Lattice gas on the Shastry–Sutherland lattice, with V₁, V₂, V₄ and Y

The infinite Shastry–Sutherland lattice has sites (1,−2), (−2,−1), (2,1), (−1,2), repeated with periods (6,0) and (0,6), with metric R² = x² + y². Each site has an occupation n = 0 or 1, and H = Σ V nᵢnⱼ + Σ Y nᵢnⱼnₖnₗ, counting each pair once, with couplings labelled by symmetry class. Y acts on every image of the square (1,−2), (−2,−1), (2,1), (−1,2) (1/2 per site).

class | R² | example | pairs per site
1 | 8 | (4,−1) to (2,1) | 1/2
2 | 10 | (2,1) to (−1,2) | 2
4 | 32 | (1,−2) to (5,2) | 1/2

Bound the least energy per site E₀ at each density θ from 0 to 1, for (V₁, V₂, V₄, Y) = (20, 7, 4, 5), (6, 1, 1, 1), (8, 4, 1, −1), (10, 3, 2, −2) and (4, 1, −1, 1).

With spatial averages θ = ⟨n⟩, P = ⟨nᵢnⱼ⟩ and U = ⟨nᵢnⱼnₖnₗ⟩, the energy per site is E = (1/2)V₁P₁ + 2V₂P₂ + (1/2)V₄P₄ + (1/2)YU. An inequality that holds in every state of a small cluster can be averaged over all the cluster's symmetry images. That makes it a linear constraint on these moments in any configuration, periodic or not. Below, a, b, c, … are the values on a cluster's sites, in order, and brackets give the classes of their pairs. Coexisting domains of two structures attain the chord between their points (θ, E). Kanamori's method proves a chord to be E₀ by writing E minus the chord as a sum of nonnegative terms.

For (20, 7, 4, 5), E = 10P₁ + 14P₂ + 2P₄ + (5/2)U. A search of periodic cells suggests these structures, with moments (θ, P₁, P₂, P₄, U):
I: the empty lattice; (0, 0, 0, 0, 0); E = 0
II: particles only where x − y ≡ 1 mod 3 (4-site cell); (1/4, 0, 0, 0, 0); E = 0
III: particles only where y ≡ 1, 5 mod 9 (12-site cell); (1/3, 0, 0, 1/3, 0); E = 2/3
IV: particles only where x ≡ 1 mod 3 (4-site cell); (1/2, 0, 1/4, 0, 0); E = 7/2
V: vacancies only where y ≡ 1, 5 mod 9 (12-site cell); (2/3, 1/3, 1/3, 2/3, 0); E = 28/3
VI: vacancies only where x + y ≡ 2 mod 3 (4-site cell); (3/4, 1/2, 1/2, 1/2, 0); E = 13
VII: the full lattice; (1, 1, 1, 1, 1); E = 57/2

Chord I–II is exact, as E = 10P₁ + 14P₂ + 2P₄ + (5/2)U ≥ 0.
On the rhombus a (1,−2), b (4,−1), c (2,1), d (5,2) [bc in class 1; ab, ac, bd, cd in 2; ad in 4], the integer N = a+b+c+d has ⟨N⟩ = 4θ and ⟨N²⟩ = 4θ + 2P₁ + 8P₂ + 2P₄, so (N−1)(N−2) ≥ 0 gives L₁ = 1 − 4θ + P₁ + 4P₂ + P₄ ≥ 0.
Chord II–III is exact, as E − (8θ − 2) = 2L₁ + 8P₁ + 6P₂ + (5/2)U ≥ 0.
On the triangle a (2,1), b (−1,2), c (1,4) [bc in 1; ab, ac in 2], (a+b+c−1)(a+b+c−2) ≥ 0 gives L₂ = 1 − 3θ + P₁ + 2P₂ ≥ 0.
Chord III–IV is exact, as E − (17θ − 5) = 2L₁ + 3L₂ + 5P₁ + (5/2)U ≥ 0.
On (4,−1), (2,1) [in class 1], L₃ = ⟨(1−a)(1−b)⟩ = 1 − 2θ + P₁ ≥ 0.
On the sites of L₁, N = a+b+c+d has ⟨N⟩ = 4θ and ⟨N²⟩ = 4θ + 2P₁ + 8P₂ + 2P₄, so (N−2)(N−3) ≥ 0 gives L₄ = 3 − 8θ + P₁ + 4P₂ + P₄ ≥ 0.
Chord IV–V is exact, as E − (35θ − 14) = 3L₂ + 5L₃ + 2L₄ + (5/2)U ≥ 0.
On (2,1), (−1,2) [in class 2], L₅ = ⟨(1−a)(1−b)⟩ = 1 − 2θ + P₂ ≥ 0.
Chord V–VI is exact, as E − (44θ − 20) = 8L₃ + 2L₄ + 6L₅ + (5/2)U ≥ 0.
On (1,−2), (5,2) [in class 4], L₆ = ⟨(1−a)(1−b)⟩ = 1 − 2θ + P₄ ≥ 0.
On the square a (1,−2), b (−2,−1), c (2,1), d (−1,2), add these lines, whose means follow the arrows:
  2(a + b + c + d) → 8θ
  −3(ab + ac + bd + cd) → −12P₂
  4abcd → 4U
Over 2⁴ states the least sum is 0, so L₇ = 2θ − 3P₂ + U ≥ 0.
Chord VI–VII is exact, as E − (62θ − 67/2) = 10L₃ + (43/2)L₅ + 2L₆ + (5/2)L₇ ≥ 0.

So at chemical potential μ the ground state has θ = 1/4 for 0 < μ < 8, θ = 1/3 for 8 < μ < 17, θ = 1/2 for 17 < μ < 35, θ = 2/3 for 35 < μ < 44 and θ = 3/4 for 44 < μ < 62. A linear program at fixed θ also bounds E₀, starting from the range that the one-site moment leaves each term alone (Fréchet's inequalities). The table gives its bound at the θ of II, III, IV, V and VI as larger clusters are admitted, and the worst gap there, relative to the 101/32 by which IV beats a random arrangement with the same θ, which has E = 213/32.

θ | 1/4 | 1/3 | 1/2 | 2/3 | 3/4 | gap
each term alone (Fréchet) | 0 | 0 | 0 | 26/3 | 13 | 111%
plus L on ≤ 3 sites | 0 | 0 | 7/2 | 26/3 | 13 | 21%
plus L on ≤ 4 sites | 0 | 2/3 | 7/2 | 28/3 | 13 | 0

For (6, 1, 1, 1), E = 3P₁ + 2P₂ + (1/2)P₄ + (1/2)U. The candidates are:
I: θ = 0, E = 0
II: θ = 1/4, E = 0
IV: θ = 1/2, E = 1/2
VI: θ = 3/4, E = 11/4
VII: θ = 1, E = 6

Chord I–II is exact, as E = 3P₁ + 2P₂ + (1/2)P₄ + (1/2)U ≥ 0.
Chord II–IV is exact, as E − (2θ − 1/2) = (1/2)L₁ + (5/2)P₁ + (1/2)U ≥ 0.
Chord IV–VI is exact, as E − (9θ − 4) = (5/2)L₃ + (1/2)L₄ + (1/2)U ≥ 0.
Chord VI–VII is exact, as E − (13θ − 7) = 3L₃ + (7/2)L₅ + (1/2)L₆ + (1/2)L₇ ≥ 0.
So θ = 1/4 for 0 < μ < 2, θ = 1/2 for 2 < μ < 9 and θ = 3/4 for 9 < μ < 13.

For (8, 4, 1, −1), E = 4P₁ + 8P₂ + (1/2)P₄ − (1/2)U. The candidates are:
I: θ = 0, E = 0
II: θ = 1/4, E = 0
III: θ = 1/3, E = 1/6
VIII: particles only where 3x + y ≡ 1, 11 mod 12 (8-site cell); (1/2, 0, 1/4, 0, 1/4); E = 15/8
IX: vacancies only where 2x − y ≡ 0, 1, 3, 4 mod 10 (20-site cell); (3/5, 1/5, 3/10, 2/5, 1/5); E = 33/10
V: θ = 2/3, E = 13/3
X: vacancies only where x + y ≡ 1, 11 mod 12 (8-site cell); (3/4, 1/2, 1/2, 1/2, 1/2); E = 6
VII: θ = 1, E = 12

On the sites of L₇, add:
  ab + ac + bd + cd → 4P₂
  −4abcd → −4U
Over 2⁴ states the least sum is 0, so L₈ = P₂ − U ≥ 0.
Chord I–II is exact, as E = (1/2)L₈ + 4P₁ + (15/2)P₂ + (1/2)P₄ ≥ 0.
Chord II–III is exact, as E − (2θ − 1/2) = (1/2)L₁ + (1/2)L₈ + (7/2)P₁ + (11/2)P₂ ≥ 0.
Chord III–VIII is exact, as E − ((41/4)θ − 13/4) = (1/2)L₁ + (11/4)L₂ + (1/2)L₈ + (3/4)P₁ ≥ 0.
On a (1,−2), b (−2,−1), c (−4,1), d (2,1), e (−1,2), f (1,4), add:
  −2(c + d) − 3(e + f) → −10θ
  2ef + bc → 3P₁
  2(de + df) + be + ce → 6P₂
  cf − bf → 0, in a further class 5, with R² = 34
  −2abde → −2U
Over 2⁶ states the least sum is −4, so L₉ = 4 − 10θ + 3P₁ + 6P₂ − 2U ≥ 0.
Chord VIII–IX is exact, as E − ((57/4)θ − 21/4) = (9/4)L₂ + (1/2)L₃ + (1/2)L₄ + (1/4)L₉ ≥ 0.
On a (1,−2), b (−2,−1), c (4,−1), d (2,1), e (−1,2), f (5,2), add:
  −a − 2(c + e + f) − 3d → −10θ
  2cd → 2P₁
  ac + ad + be + cf + de + df → 6P₂
  ef − bc → 0, in a further class 6, with R² = 36
  −abde → −U
Over 2⁶ states the least sum is −4, so L₁₀ = 4 − 10θ + 2P₁ + 6P₂ − U ≥ 0.
Chord IX–V is exact, as E − ((31/2)θ − 6) = (3/2)L₂ + L₃ + (1/2)L₄ + (1/2)L₁₀ ≥ 0.
Chord V–X is exact, as E − (20θ − 9) = (5/2)L₃ + (1/2)L₄ + 3L₅ + (1/2)L₁₀ ≥ 0.
Chord X–VII is exact, as E − (24θ − 12) = 4L₃ + (15/2)L₅ + (1/2)L₆ + (1/2)L₈ ≥ 0.
So θ = 1/4 for 0 < μ < 2, θ = 1/3 for 2 < μ < 41/4, θ = 1/2 for 41/4 < μ < 57/4, θ = 3/5 for 57/4 < μ < 31/2, θ = 2/3 for 31/2 < μ < 20 and θ = 3/4 for 20 < μ < 24. At θ = 1/2 the linear program's bound, with Fréchet's inequalities always kept, drops from 15/8 to 3/2 without L₂. No other single L matters there.

For (10, 3, 2, −2), E = 5P₁ + 6P₂ + P₄ − U. The candidates are:
I: θ = 0, E = 0
II: θ = 1/4, E = 0
III: θ = 1/3, E = 1/3
VIII: θ = 1/2, E = 5/4
X: θ = 3/4, E = 11/2
VII: θ = 1, E = 11

Chord I–II is exact, as E = L₈ + 5P₁ + 5P₂ + P₄ ≥ 0.
Chord II–III is exact, as E − (4θ − 1) = L₁ + L₈ + 4P₁ + P₂ ≥ 0.
Chord III–VIII is exact, as E − ((11/2)θ − 3/2) = L₁ + (1/2)L₂ + L₈ + (7/2)P₁ ≥ 0.
Chord VIII–X is exact, as E − (17θ − 29/4) = (13/4)L₃ + L₄ + (1/2)L₈ + (1/4)L₉ ≥ 0.
Chord X–VII is exact, as E − (22θ − 11) = 5L₃ + 5L₅ + L₆ + L₈ ≥ 0.
So θ = 1/4 for 0 < μ < 4, θ = 1/3 for 4 < μ < 11/2, θ = 1/2 for 11/2 < μ < 17 and θ = 3/4 for 17 < μ < 22.

For (4, 1, −1, 1), E = 2P₁ + 2P₂ − (1/2)P₄ + (1/2)U. The candidates are:
I: θ = 0, E = 0
III: θ = 1/3, E = −1/6
XI: particles only where y ≡ 0, 1 mod 4 (8-site cell); (1/2, 0, 1/4, 1/2, 0); E = 1/4
V: θ = 2/3, E = 1
XII: vacancies only at (4,−7), (−1,−4), (7,−2), (2,1), (−7,2), (−2,5), (8,7), (−5,10), with periods (18,0), (0,18) (36-site cell); (7/9, 5/9, 5/9, 7/9, 1/9); E = 17/9
VII: θ = 1, E = 4

On the sites of L₆, L₁₁ = ⟨b(1−a)⟩ = θ − P₄ ≥ 0.
Chord I–III is exact, as E + (1/2)θ = (1/2)L₁₁ + 2P₁ + 2P₂ + (1/2)U ≥ 0.
Chord III–XI is exact, as E − ((5/2)θ − 1) = L₂ + (1/2)L₁₁ + P₁ + (1/2)U ≥ 0.
Chord XI–V is exact, as E − ((9/2)θ − 2) = L₂ + L₃ + (1/2)L₁₁ + (1/2)U ≥ 0.
On a (1,−2), b (−2,−1), c (4,−1), d (2,1), e (−1,2), f (5,2), g (1,4), add:
  f − (a + b + c + e) − 2d − 4g → −9θ
  2eg → 2P₁
  2dg + ac − be → 2P₂
  −2af → −2P₄
  fg − bd → 0, in a further class 3, with R² = 20
  bg − cg → 0, in class 5
  bc − ef → 0, in class 6
  3abde → 3U
Over 2⁷ states the least sum is −6, so L₁₂ = 6 − 9θ + 2P₁ + 2P₂ − 2P₄ + 3U ≥ 0.
Chord V–XII is exact, as E − (8θ − 13/3) = (5/3)L₃ + (5/3)L₅ + (1/6)L₁₁ + (1/6)L₁₂ ≥ 0.
Chord XII–VII is exact, as E − ((19/2)θ − 11/2) = 2L₃ + (7/2)L₅ + (1/2)L₇ + (1/2)L₁₁ ≥ 0.
So θ = 1/3 for −1/2 < μ < 5/2, θ = 1/2 for 5/2 < μ < 9/2, θ = 2/3 for 9/2 < μ < 8 and θ = 7/9 for 8 < μ < 19/2. At θ = 1/2 the linear program's bound drops from 1/4 to 1/12 without L₂. No other single L matters there.

The searches whose results were kept took 0.8 s.